Concavity between exact solutions for a sextic potential on the line

(a) A particle on the line has H = −d²/dx² + V with V = 9x⁶/4 + 3x⁴/2 − 25x²/4 (ħ²/2m = 1). E₀ is its lowest energy. Enclose E₀ using nearby potentials whose lowest states are known in closed form.
(b) As in (a), with V = 9x⁶/4 + 9x⁴ + 5x²/2.

Bounds, including those on roots, are rounded outwards (lower ones down, upper ones up). Gaps and percentages come from the rounded numbers as printed.

(a) The ground state has no node, so work among even states. By symmetry all formulas are written for x > 0.

Let λ be the coefficient of x² in V, here −25/4. The lowest level E(λ) is a minimum of linear functions, so it is concave. With φ = e^(−3x⁴/8 − x²/4),
  Hφ = [(λ + 17/4)x² + 1/2]φ
  H(x²φ) = [(λ + 41/4)x⁴ + 5x²/2 − 2]φ
  H(x⁴φ) = [(λ + 65/4)x⁶ + 9x⁴/2 − 12x²]φ
At λ = −6N − 17/4, H keeps polynomials of degree N in x², times φ. The N + 1 eigenfunctions so found have at most N nodes in x > 0, so they are the lowest.

N = 0, λ = −17/4: E = 1/2.

N = 1, λ = −41/4: the matrix [[1/2, −2], [−6, 5/2]] has the characteristic polynomial E² − 3E − 43/4, with lowest root 3/2 − √13, between −2.1056 and −2.1055.

N = 2, λ = −65/4: the matrix [[1/2, −2, 0], [−12, 5/2, −12], [0, −6, 9/2]] has the characteristic polynomial E³ − 15E²/2 − 325E/4 + 1107/8, with lowest root between −6.9802 and −6.9801.

The chord from N = 0 to 1 lies under the curve, so E₀ ≥ (2/3)(0.5) + (1/3)(−2.1056) ≥ −0.3686. The chord from N = 2 to 1, continued, lies over it: E₀ ≤ (5/3)(−2.1055) − (2/3)(−6.9802) ≤ 1.1443.

A trial state does better. Take ψ = (1 + 2x²)φ with φ = e^(−3x²/2), so that ψ′/φ = x − 6x³. Averaging over the normalized φ², ⟨xⁿ⁺²⟩/⟨xⁿ⟩ = (n + 1)/6, so ⟨x²⟩ = 1/6, ⟨x⁴⟩ = 1/12, ⟨x⁶⟩ = 5/72, ⟨x⁸⟩ = 35/432 and ⟨x¹⁰⟩ = 35/288. Then
  norm = ⟨4x⁴ + 4x² + 1⟩ = 1/3 + 2/3 + 1 = 2
  kinetic = ⟨36x⁶ − 12x⁴ + x²⟩ = 5/2 − 1 + 1/6 = 5/3
  potential = ⟨9x¹⁰ + 15x⁸ − 67x⁶/4 − 47x⁴/2 − 25x²/4⟩ = 35/32 + 175/144 − 335/288 − 47/24 − 25/24 = −89/48
and E₀ ≤ (5/3 − 89/48)/2 = −3/32 < −0.0937.

So −0.3686 ≤ E₀ ≤ −0.0937, a gap of 10% of the zero-point energy (2.71). Numerically (uncertified) E₀ ≈ −0.19042. On the same scale the lower bound misses it by 6.6%, and the upper bounds 1.1443 and −0.0937 by 49% and 3.6%.

(b) Let λ be the coefficient of x² in V, here 5/2. With φ = e^(−3x⁴/8 − 3x²/2),
  Hφ = [(λ − 9/2)x² + 3]φ
  H(x²φ) = [(λ + 3/2)x⁴ + 15x² − 2]φ
  H(x⁴φ) = [(λ + 15/2)x⁶ + 27x⁴ − 12x²]φ
At λ = 9/2 − 6N, H keeps polynomials of degree N in x², times φ.

N = 0, λ = 9/2: E = 3.

N = 1, λ = −3/2: the matrix [[3, −2], [−6, 15]] has the characteristic polynomial E² − 18E + 33, with lowest root 9 − 4√3, between 2.0717 and 2.0718.

N = 2, λ = −15/2: the matrix [[3, −2, 0], [−12, 15, −12], [0, −6, 27]] has the characteristic polynomial E³ − 45E² + 435E − 351, with lowest root between 0.8866 and 0.8867.

The chord from N = 0 to 1 lies under the curve, so E₀ ≥ (2/3)(3) + (1/3)(2.0717) ≥ 2.6905. The chord from N = 2 to 1, continued, lies over it: E₀ ≤ (5/3)(2.0718) − (2/3)(0.8866) ≤ 2.862.

A trial state does better. Take ψ = (1 + 4x²/3)φ with φ = e^(−21x²/8), so that ψ′/φ = −7x³ − 31x/12. Averaging over the normalized φ², ⟨xⁿ⁺²⟩/⟨xⁿ⟩ = 2(n + 1)/21, so ⟨x²⟩ = 2/21, ⟨x⁴⟩ = 4/147, ⟨x⁶⟩ = 40/3087, ⟨x⁸⟩ = 80/9261 and ⟨x¹⁰⟩ = 160/21609. Then
  norm = ⟨16x⁴/9 + 8x²/3 + 1⟩ = 64/1323 + 16/63 + 1 = 1723/1323
  kinetic = ⟨49x⁶ + 217x⁴/6 + 961x²/144⟩ = 40/63 + 62/63 + 961/1512 = 487/216
  potential = ⟨4x¹⁰ + 22x⁸ + 1105x⁶/36 + 47x⁴/3 + 5x²/2⟩ = 640/21609 + 1760/9261 + 11050/27783 + 188/441 + 5/21 = 249283/194481
and E₀ ≤ (487/216 + 249283/194481)/(1723/1323) < 2.7155.

So 2.6905 ≤ E₀ ≤ 2.7155, a gap of 0.92% of the zero-point energy. Numerically (uncertified) E₀ ≈ 2.71156. On the same scale the lower bound misses it by 0.78%, and the upper bounds 2.8620 and 2.7155 by 5.5% and 0.15%.